Proving the ground-state spin of a six-site cluster with seven bonds as a site energy varies

The six sites have one orbital each, and the seven bonds are 1–2–3–4–5, 2–4, 2–5 and 2–6. The Hamiltonian is H = −t Σ hᵢⱼ + U Σ nᵢ↑nᵢ↓, where hᵢⱼ = Σσ (c†ᵢσ cⱼσ + h.c.) hops along a bond. Here t = 1 and U = 4, so energies are in units of t.

Let H(λ) be this Hamiltonian with the energy of sites 1 and 6 raised by λ. E(S) is the finite model's lowest energy with six electrons and total spin S. Which spin is lowest at each point of 1.5 ≤ λ ≤ 4?

Lower bounds are rounded down, intervals where the spin is proved are rounded inwards, and those that contain a crossing outwards. Percentages come from the printed intervals.

Values on a grid prove nothing in between, but each E is a minimum of functions linear in λ, and so is concave. It therefore lies above the chord through any two lower bounds, between their points, and below the straight line ⟨H(λ)⟩ of any one trial state, whose slope is that state's occupation of the shifted sites. The lower bounds below come from verified Cholesky factorizations (the numbers of multiplets are 175 for S = 0 and 189 for S = 1; 0.1 s in all), and the lines from the lowest state at each point, rounded upwards.

λ | E(0) ≥ | line above E(0) | E(1) ≥ | line above E(1) | other spins ≥
1.5 | −0.0539 | −2.9537 + 1.9334λ | −0.1620 | −3.054 + 1.9281λ | 0.3924
2.4 | 1.5796 | −1.4312 + 1.2546λ | 1.5297 | −2.8559 + 1.8274λ | 1.9727
2.5 | 1.7029 | −1.3301 + 1.2133λ | 1.7118 | −2.8245 + 1.8146λ | 2.1398
4 | 3.1490 | 0.1229 + 0.7566λ | 3.7603 | 0.3653 + 0.8488λ | 4.4011

The lines above E(0) from λ = 2.5 and 4 meet at λ ≈ 3.1815, at a height of 2.5300. The nearest rival chord, under E(1), is at 2.6425 there and clears both ends too, so S = 0 on that whole interval. Between λ = 2.4 and 2.5, the chord under E(0) minus the line −2.8559 + 1.8274λ above E(1) goes from 0.04974 to −0.0097, which gives S = 1 from 2.4 up to 2.483. Between λ = 2.5 and 2.4, the chord under E(1) minus the line −1.3301 + 1.2133λ above E(0) goes from 0.00865 to −0.05212, which gives S = 0 from 2.5 down to 2.4858. The points were chosen one at a time, each near the middle of a long stretch that was still open. Using every interval's chords and the lines from its two ends, they decide this much:

point added | proved | share of the range left open
1.5 and 4 | S = 1 on (1.5, 1.66); S = 0 on (3.25, 4) | 64%
2.5 | S = 1 on (1.5, 2.34); S = 0 on (2.49, 4) | 6.0%
2.4 | S = 1 on (1.5, 2.4843); S = 0 on (2.4858, 4) | 0.060%

The triplet and the singlet cross somewhere in 2.4843 ≤ λ ≤ 2.4858. At λ = 2.5 their lines' slopes are 1.8146 and 1.2133, so raising λ favours the singlet.